A Delsarte–Yudin test of the axes through a cyclic code of length 15 and dimension 4 over GF(5) as a ground state of 1/(r² + 2) on ℝP⁵⁹

N = 625 undirected axes in ℝ⁶⁰ act as classical particles. Two at an angle θ have the distance r = sin θ. The energy E sums 1/(r² + 2) over all 195000 pairs, and E₀ is its minimum. The candidate is the axes through the sequences of length 15 over GF(5) that obey the linear recurrence with characteristic polynomial z⁴ + 2z³ + 3z² + 2z + 1, with each symbol replaced by a vertex of a regular simplex in ℝ⁴ centred at 0 and the whole vector normalized.

Bounds are rounded outwards (lower ones down, upper ones up). Unlike other decimals, differences from a bound (also as percentages) use its printed value.

Words that differ in w places have the inner product 1 − (1/12)w. The code is linear, and listing it gives each word's partners as 60 at w = 8, 12 at w = 10, 300 at w = 12, 240 at w = 13, 12 at w = 15. For axes these inner products are squared.

With t = cos²θ, a pair has f(t) = 1/(3 − t). The zonal polynomials of ℝP⁵⁹ are P₁ = (60t − 1)/59, P₂ = (3968t² − 372t + 3)/3599, P₃ = (95744t³ − 21120t² + 960t − 5)/75579, … Decimals are calculated from unrounded values, and then rounded.
t | partners n | f | P₁ | P₂ | P₃
0 | 300 | 1/3 | −1/59 | 3/3599 | −5/75579
1/144 | 240 | 144/431 | −7/708 | 197/1166076 | 9.0000×10⁻⁶
1/36 | 12 | 36/107 | 2/177 | −346/291519 | 773/7871013
1/16 | 12 | 16/47 | 11/236 | −19/14396 | −11/201544
1/9 | 60 | 9/26 | 17/177 | 863/291519 | −0.00036701
So E/N = ½ Σ n f = 104.53867. The candidate's structure factors S_k = 1 + Σ n P_k are S₁ = 0, S₂ = 139750/97173, S₃ = 0.96082, so it's a 1-design. Any configuration's S_k are sums of squares, and for h = Σ c_k P_k,
2E/N = 625c₀ − h(1) + Σ n (f − h) + Σ_(k≥1) c_k S_k.
A bound needs h ≤ f and c₁, c₂, … ≥ 0.

With S₁ = 0 the 624 partners have the mean t = 113/7488, so Jensen's inequality suggests a tangent nearby. At t = 1/50, f = 50/149 and f′ = 2500/22201, so the tangent is h = 22325/66603 + (7375/66603) P₁. The slack f − h = (2500/22201)(t − 1/50)²/(3 − t) is nonnegative on [0, 1). Hence E₀/N ≥ (625c₀ − h(1))/2 = (625 × 22325/66603 − 9900/22201)/2, and
104.5255 ≤ E₀/N ≤ 104.5387.

These bounds differ by 0.0132, which is 27% of the 0.0487 saved over random positions. Of the slack, 17.1% comes from t = 0, 5.8% from t = 1/144, 0.1% from t = 1/36, 3.2% from t = 1/16 and 73.8% from t = 1/9.